A donor in a parabolic wire

The confinement has ω_x = 0.4 and ω_y = 0.4. In effective atomic units and without spin, H = ½p² + 0.08x² + 0.08y² − 1/r. Enclose E, the second level with L_z = m = 2 and odd parity under z → −z, in the 3D continuum.

Bounds, including intermediate ones, are rounded outwards (lower ones down, upper ones up). Gaps and percentages come from the printed numbers.

Expanded, H = H₀ − 1/r with H₀ = ½p² + 0.08ρ², where ρ² = x² + y². Its transverse frequency is 0.4. Its spectrum in the sector starts at E₀ = 3·0.4 = 1.2.

Dropping the harmonic terms leaves the Coulomb level n = 5, so E ≥ −1/50. The tangent 0.08ρ² ≥ 0.79774 − 1.98875/ρ² turns |m| = 2 into 0.15 and n into 3.15, so E ≥ 0.74734. Giving 0.085p² to the attraction puts its level n = 5 at −0.02/0.17. Then H₀ − 0.085p² starts at 1.2·√0.83 ≥ 1.09325. Together, E ≥ 0.97560.

To prove E ≥ ε, show that H − ε has at most one negative eigenvalue. For a share t of the kinetic energy, write H − ε = [t(p² + λ²)/2 − 1/r] + W. The bracket is diagonal in the Sturmians, which are Coulomb functions with the common exponent λ and ⟨1/r⟩ = 1. Its entries are tλn − 1, with n = radial nodes + ℓ + 1, so only the first few are negative. If W ≥ 0, then W ≥ WP(PWP)⁻¹PW for any projector P (Aronszajn), and with P on a few Sturmians that leaves a finite matrix. For one function φ, with w = ⟨s, Wφ⟩ on each Sturmian s, the determinant changes sign, so that one negative eigenvalue is lifted, if ⟨φ, Wφ⟩ + Σw²/(tλn − 1) < 0. Sturmians left out of a table have w = 0.

Take t = 0.12, λ = 1.5 and ε = 0.99. Then H₀ − 0.06p² starts at 1.2·√0.88 ≥ 1.1256. That is at least ε + tλ²/2 = 1.125, so W ≥ 0. For the single Sturmian φ with nℓ = 5f,
  Wφ = [6.6/r − 2.115 + 0.08ρ²]φ.
The table has each operator's element between s and φ at λ = 1. By scaling, w is their sum with the weights −2.115/1.5 = −1.41 and 0.08/1.5³ ≈ 0.023704, plus 6.6 for s = φ.
s (nℓ) | overlap | ρ² | w | tλn − 1 | w²/(tλn − 1)
4f | −√2 | −45√2 | 0.4855 | −0.28 | −0.8418
5f | 5 | 150 | 3.106 | −0.1 | −96.47
6f | −3√2/2 | −105√2 | −0.5288 | 0.08 | 3.495
6h | 0 | 15√10 | 1.124 | 0.08 | 15.79
7f | 0 | 18√15 | 1.652 | 0.26 | 10.50
7h | 0 | −9√30 | −1.168 | 0.26 | 5.247
8f | 0 | −√165 | −0.3045 | 0.44 | 0.2107
8h | 0 | √195 | 0.3310 | 0.44 | 0.2490
The last column and ⟨φ, Wφ⟩ = 3.106 add up to −59 < 0. That lifts one of the two negative eigenvalues, so E ≥ 0.99.

Now P takes all Sturmians with n ≤ N. The upper bound is Rayleigh–Ritz's in the same shells, with its own λ, and both are checked in interval arithmetic.
N | functions | λ | t | lower | upper | gap/binding | seconds, given λ
5 | 2 | 1.3 | 0.13 | 1.00 | 2.08 | 15 | 0.008
6 | 4 | 1.6 | 0.09 | 1.02 | 1.64 | 8.8 | 0.008
8 | 9 | 1.2 | 0.11 | 1.052 | 1.40 | 4.9 | 0.008
10 | 16 | 1.5 | 0.07 | 1.078 | 1.28 | 2.9 | 0.01
13 | 30 | 1.5 | 0.058 | 1.099 | 1.216 | 1.7 | 0.01
17 | 56 | 1.5 | 0.05 | 1.113 | 1.166 | 0.75 | 0.02
23 | 110 | 1.5 | 0.047 | 1.118 | 1.141 | 0.33 | 0.03
31 | 210 | 2 | 0.0286 | 1.1251 | 1.1316 | 0.092 | 0.1
43 | 420 | 2 | 0.027 | 1.12875 | 1.12962 | 0.012 | 0.3
54 | 676 | 2.5 | 0.0189 | 1.129396 | 1.129475 | 0.0011 | 2
The binding energy obeys 0.070525 ≤ E₀ − E ≤ 0.070604, and relative gaps use its lower end. The earlier lower bounds fall short of the best upper one by 1630% (free atom), 542% (tangent), 218% (shared kinetic energy) and 198% (one-function projection).

Keeping only the lowest angular momenta, at N = 31 and the same λ, with t searched afresh:
max ℓ | its weight in ψ at N = 54 (uncertified) | lower | upper
3 | 0.1112 | 1.00 | 1.84
5 | 0.0736 | 1.046 | 1.52
7 | 0.1436 | 1.074 | 1.35
9 | 0.1739 | 1.093 | 1.27
11 | 0.1568 | 1.103 | 1.213

The best Ritz function's moments (uncertified) are ⟨1/r⟩ ≈ 0.117, ⟨ρ²⟩ ≈ 7.42 and ⟨z²⟩ ≈ 121.

Other levels, bounded the same way:
sector | level | lower | upper | level − E ≥ | ≤
m = 0, even in z | 1 | −0.382315 | −0.382241 | −1.511790 | −1.511637
m = 0, odd in z | 1 | 0.151707 | 0.151709 | −0.977768 | −0.977687
m = 1, even in z | 1 | 0.381396 | 0.381422 | −0.748079 | −0.747974
m = 2, odd in z | 1 | 1.031279 | 1.031280 | −0.098196 | −0.098116

Varying a factor on the confining frequencies:
factor | E₀ | binding at least | at most
0.3 | 0.36 | 0.055875 | 0.055877
0.7 | 0.84 | 0.06611 | 0.06631
1 | 1.2 | 0.070525 | 0.070604
1.4 | 1.68 | 0.0740 | 0.0770